An organic radical with 10 nuclei, in a field

An electron spin 1/2 has H = 200 Sᶻ + Σ A S·I (model values, MHz) with 1 × ¹³C (I = 1/2, A = 60), 2 × ²H (I = 1, A = 40), 4 × ¹H (I = 1/2, A = 30) and 3 × ¹H (I = 1/2, A = 10). Bound the lowest energy E at M = Sᶻ + Σ Iᶻ = −5/2, −1/2 and 3/2.

Bounds are rounded outwards (lower ones down, upper ones up), and the pieces' minima and the coefficients in Hψ/ψ are rounded down. Gains and percentages come from the printed bounds.

A star of bonds has no sign problem, so by Perron–Frobenius each group's total spin K is maximal in the lowest state, K = (1/2, 2, 2, 3/2). Give each a piece A S·K + βSᶻ − μm, with m = Sᶻ + Kᶻ. These sum to H − μM if Σβ = 200 + 3μ, and then E ≥ μM + the sum of their minima. Their lower Breit–Rabi levels are −A/4 − μm − ½√(A²(K+½)² + 2Aβm + β²), or AK/2 ± β/2 − μm in the stretched states m = ±(K+½). With μ = 0, β = (87, 56, 42, 15) gives E ≥ −67.842 − 80.456 − 60.342 − 17.707 = −226.347 at every M.

Barta's bound is E ≥ min Hψ/ψ for any ψ > 0, with the off-diagonal elements made negative. View a group as 2K qubits with n up, and take ψ = Π zⁿ. To the diagonal energy, flip-flops add −Σ|A|z(2K − n)/2 with the electron up, and −Σ|A|n/(2z) with it down.

M = −5/2. The basis state Sᶻ = −1/2, Kᶻ = (1/2, 1, −2, −3/2) gives E ≤ −(200 + 60×1/2 + 40×1 − 30×2 − 10×3/2)/2 = −97.5. With μ = −13 the minima are:
  A = 60, β = 22.6, at m = 0: −15 − ½√(60² + 22.6²) ≥ −47.058
  A = 40, β = 60.5, at m = −1/2: −10 − 6.5 − ½√(100² − 2420 + 60.5²) ≥ −69.511
  A = 30, β = 66.5, at m = −3/2: −7.5 − 19.5 − ½√(75² − 5985 + 66.5²) ≥ −58.868
  A = 10, β = 11.4, at m = −2 (stretched): 7.5 − 5.7 − 26 ≥ −24.200
So E ≥ −47.058 − 69.511 − 58.868 − 24.200 + 32.5 = −167.137. With z = (1.6, 1.2, 0.7, 1), Hψ/ψ is at least:
  electron up, Σn = 3: −193.5 + 78n₁ + 44n₂ + 25.5n₃ + 10n₄, least at (0, 0, 0, 3): −163.5
  electron down, Σn = 4: −7.5 − 48.75n₁ − 36.667n₂ − 36.429n₃ − 10n₄, least at (1, 3, 0, 0): −166.251
So E ≥ −166.251 by Barta. Diagonalizing 40 states certifies [−131.585, −131.584], with ⟨Kᶻ⟩ ≈ (0.17, −0.07, −0.85, −1.44).

M = −1/2. The basis state Sᶻ = −1/2, Kᶻ = (1/2, 2, −1, −3/2) gives E ≤ −(200 + 60×1/2 + 40×2 − 30×1 − 10×3/2)/2 = −132.5. With μ = −10 the minima are:
  A = 60, β = 35, at m = 0: −15 − ½√(60² + 35²) ≥ −49.732
  A = 40, β = 57, at m = −1/2: −10 − 5 − ½√(100² − 2280 + 57²) ≥ −67.367
  A = 30, β = 58, at m = −1/2: −7.5 − 5 − ½√(75² − 1740 + 58²) ≥ −55.071
  A = 10, β = 20, at m = −2 (stretched): 7.5 − 10 − 20 ≥ −22.500
So E ≥ −49.732 − 67.367 − 55.071 − 22.500 + 5 = −189.67. With z = (1.9, 1.9, 1.4, 1), Hψ/ψ is at least:
  electron up, Σn = 5: −300.5 + 87n₁ + 58n₂ + 36n₃ + 10n₄, least at (0, 0, 2, 3): −198.5
  electron down, Σn = 6: −7.5 − 45.79n₁ − 30.527n₂ − 25.715n₃ − 10n₄, least at (1, 4, 1, 0): −201.113
So E ≥ −201.113 by Barta. Diagonalizing 62 states certifies [−157.260, −157.259], with ⟨Kᶻ⟩ ≈ (0.32, 0.87, 0.11, −1.41).

M = 3/2. The basis state Sᶻ = −1/2, Kᶻ = (1/2, 2, 1, −3/2) gives E ≤ −(200 + 60×1/2 + 40×2 + 30×1 − 10×3/2)/2 = −162.5. With μ = −7.3 the minima are:
  A = 60, β = 55, at m = 0: −15 − ½√(60² + 55²) ≥ −55.698
  A = 40, β = 46, at m = 3/2: −10 + 10.95 − ½√(100² + 5520 + 46²) ≥ −65.451
  A = 30, β = 51.1, at m = 1/2: −7.5 + 3.65 − ½√(75² + 1533 + 51.1²) ≥ −53.270
  A = 10, β = 26, at m = −1: −2.5 − 7.3 − ½√(20² − 520 + 26²) ≥ −21.590
So E ≥ −55.698 − 65.451 − 53.270 − 21.590 − 10.95 = −206.959. With z = (2.4, 2.8, 4.1, 1), Hψ/ψ is at least:
  electron up, Σn = 7: −549.5 + 102n₁ + 76n₂ + 76.5n₃ + 10n₄, least at (0, 4, 0, 3): −215.5
  electron down, Σn = 8: −7.5 − 42.5n₁ − 27.143n₂ − 18.659n₃ − 10n₄, least at (1, 4, 3, 0): −214.549
So E ≥ −215.5 by Barta. Diagonalizing 54 states certifies [−178.384, −178.383], with ⟨Kᶻ⟩ ≈ (0.44, 1.63, 1.29, −1.41).

Each bound's distance from the upper end of E's enclosure, relative to that end's gain below the basis state. The last two bounds optimize a log ψ that is quadratic in the n's:
M | gain | pieces | Barta | quadratic, lower | quadratic, upper
−5/2 | 34.084 | 104% | 102% | −132.13 (1.6%) | −131.579 (0.015%)
−1/2 | 24.759 | 131% | 177% | −158.32 (4.3%) | −157.242 (0.069%)
3/2 | 15.883 | 180% | 234% | −179.87 (9.4%) | −178.357 (0.16%)